Order of two Bloch levels at Γ in a simple cubic lattice with space group Pm3̄n

A particle in the infinite continuum has H = −∇² + V, with

V = −0.2 C₁ + 0.1 C₂
C₁ = cos(x + y) + cos(x − y) + cyclic
C₂ = cos 2x cos y − cos 2x cos z + cyclic

Lengths are in units of a/2π and energies of (2πħ/a)²/2m, for a cube of side a. Reciprocal vectors G = (h, j, l) have integer entries, and |G|² = h² + j² + l².

At Bloch vector k = (0, 0, 0), sector A is even under (x, y, z) → (x, y, −z), and odd under (z + π, y + π, x + π) and (x, −y, z). Sector B is even under (−x, y, z), and odd under (−z + π, y + π, −x + π) and (x + π, z + π, y + π). Bound their lowest levels, E_A and E_B, and Δ = E_B − E_A. “+ cyclic” adds the two images, under x → y → z → x, of all the terms before it in its sum.

Bounds are rounded outwards (lower ones down, upper ones up), and each term in a sum's upper bound is rounded up. Percentages, and bounds on Δ for this V, come from the printed numbers.

Term by term V ≥ −(0.2×6 + 0.1×6) = −1.8, and subdividing the cell proves V ≥ v = −1.21.

Sector A has symmetrized waves of kinetic energy 1, 2, 3, …, of which seven are needed.

function | kinetic energy t | mean square
f₁ = sin y | 1 | 1/2
f₂ = cos x sin y − sin y cos z | 2 | 1/2
f₃ = cos x sin y cos z | 3 | 1/8
f₄ = cos x sin 2y + sin 2y cos z | 5 | 1/2
f₅ = cos 2x sin y cos z − cos x sin y cos 2z | 6 | 1/4
f₆ = cos 2x sin 2y − sin 2y cos 2z | 8 | 1/2
f₇ = cos x sin 3y − sin 3y cos z | 10 | 1/2

C₁f₁ = 2 f₃ + f₄
C₂f₁ = (1/2) f₂ − f₅ + (1/2) f₆ − (1/2) f₇
Vf₁ = 0.05 f₂ − 0.4 f₃ − 0.2 f₄ − 0.1 f₅ + 0.05 f₆ − 0.05 f₇

So f₁ has energy θ = 1, and squared couplings (after normalization) w₂ = 0.05² = 0.0025, w₃ = 0.4²/4 = 0.04, w₄ = 0.2² = 0.04, w₅ = 0.1²/2 = 0.005, w₆ = 0.05² = 0.0025 and w₇ = 0.05² = 0.0025. Orthogonal to f₁, H ≥ t + v ≥ 2 − 1.21 = 0.79. By the Schur complement, any E below 0.79 with Σ w/(t + v − E) ≤ θ − E is a lower bound. At E = 0.77 the sum is 0.0025/0.02 + 0.04/1.02 + 0.04/3.02 + 0.005/4.02 + 0.0025/6.02 + 0.0025/8.02 ≤ 0.125 + 0.040 + 0.014 + 0.002 + 0.001 + 0.001 = 0.183, and θ − E = 0.23, so E_A ≥ 0.77. Temple's inequality gives nothing from f₁, since 0.79, the bound on the sector's second level, doesn't exceed θ. V averages 0 in f₃, so f₁ + u f₃ has energy (1 − 0.2 u + 0.75 u²)/(1 + 0.25 u²), and u = 0.2 gives E_A ≤ 0.99.

Sector B starts at t = 1, 3, 5, …, of which four are needed.

function | t | mean square
g₁ = cos x + cos y + cos z | 1 | 3/2
g₂ = cos x cos y cos z | 3 | 1/8
g₃ = cos 2x cos y + cos 2x cos z + cyclic | 5 | 3/2
g₄ = cos 3x cos y − cos 3x cos z + cyclic | 10 | 3/2

C₁g₁ = 2 g₁ + 6 g₂ + g₃
C₂g₁ = (1/2) g₄
Vg₁ = −0.4 g₁ − 1.2 g₂ − 0.2 g₃ + 0.05 g₄

Here θ = 1 − 0.4 = 0.6, and w₂ = 1.2²/12 = 0.12, w₃ = 0.2² = 0.04 and w₄ = 0.05² = 0.0025. E must stay below 3 − 1.21 = 1.79. At E = 0.49 the sum is 0.12/1.3 + 0.04/3.3 + 0.0025/8.3 ≤ 0.093 + 0.013 + 0.001 = 0.107, and θ − E = 0.11, so E_B ≥ 0.49. Temple's inequality, with variance Σw = 0.1625, gives 0.6 − 0.1625/1.19 ≥ 0.46. V averages 0 in g₂, so g₁ + u g₂ has energy (0.6 − 0.2 u + 0.25 u²)/(1 + (1/12) u²), and u = 0.49 gives E_B ≤ 0.56.

So far −0.5 ≤ Δ ≤ −0.21, which already puts B lower. Now let P project on a sector's n functions of least kinetic energy, listed above or not. Ritz's upper bound ignores the rest. Schur's lower bound keeps the couplings to them, but lowers V to −1.21 among them. Aronszajn's lowers W = V + 1.21 ≥ 0 to WP(PWP)⁻¹PW, and also bounds the second level, which Temple's inequality needs.

sector | n | Ritz (upper) | Schur | Aronszajn | Temple | (upper − best lower)/splitting | time
A | 1 | 1.00 | 0.77 | 0.77 | no bound | 54% | 5 ms
A | 3 | 0.979 | 0.959 | 0.960 | 0.931 | 4.4% | 5 ms
A | 7 | 0.96515 | 0.96477 | 0.96477 | 0.96280 | 0.089% | 4 ms
A | 16 | 0.9648232 | 0.9648207 | 0.9648207 | 0.9647970 | 0.00058% | 6 ms
B | 1 | 0.600 | 0.494 | 0.506 | 0.485 | 22% | 5 ms
B | 3 | 0.53627 | 0.53586 | 0.53587 | 0.53499 | 0.093% | 4 ms
B | 7 | 0.5359177 | 0.5359107 | 0.5359108 | 0.5358845 | 0.0016% | 5 ms

Hence −0.4289124 ≤ Δ ≤ −0.4289030, and B is lower. Among all the levels at this k (uncertified), E_A is shared by bands 3 to 5 and E_B is band 2.

First-order perturbation theory gives Δ = −0.4. Second order gives 1 − 0.0025/1 − 0.04/2 − 0.04/4 − 0.005/5 − 0.0025/7 − 0.0025/9 ≈ 0.96587 for A, which is provably too high, by about 0.24% of |Δ|. For B it gives 0.6 − 0.12/2 − 0.04/4 − 0.0025/9 ≈ 0.52972, which is provably too low, by about 1.4% of |Δ|.

With λV in place of V, the two unrounded second-order sums predict Δ ≈ −0.4 λ − 0.03614 λ².

λ | predicted | certified Δ
−1 | 0.364 | [0.357, 0.358]
0.25 | −0.102 | [−0.103, −0.102]
0.5 | −0.209 | [−0.209, −0.208]
1 | −0.436 | [−0.429, −0.428]
2 | −0.945 | [−0.887, −0.886]
4 | −2.18 | [−1.75, −1.74]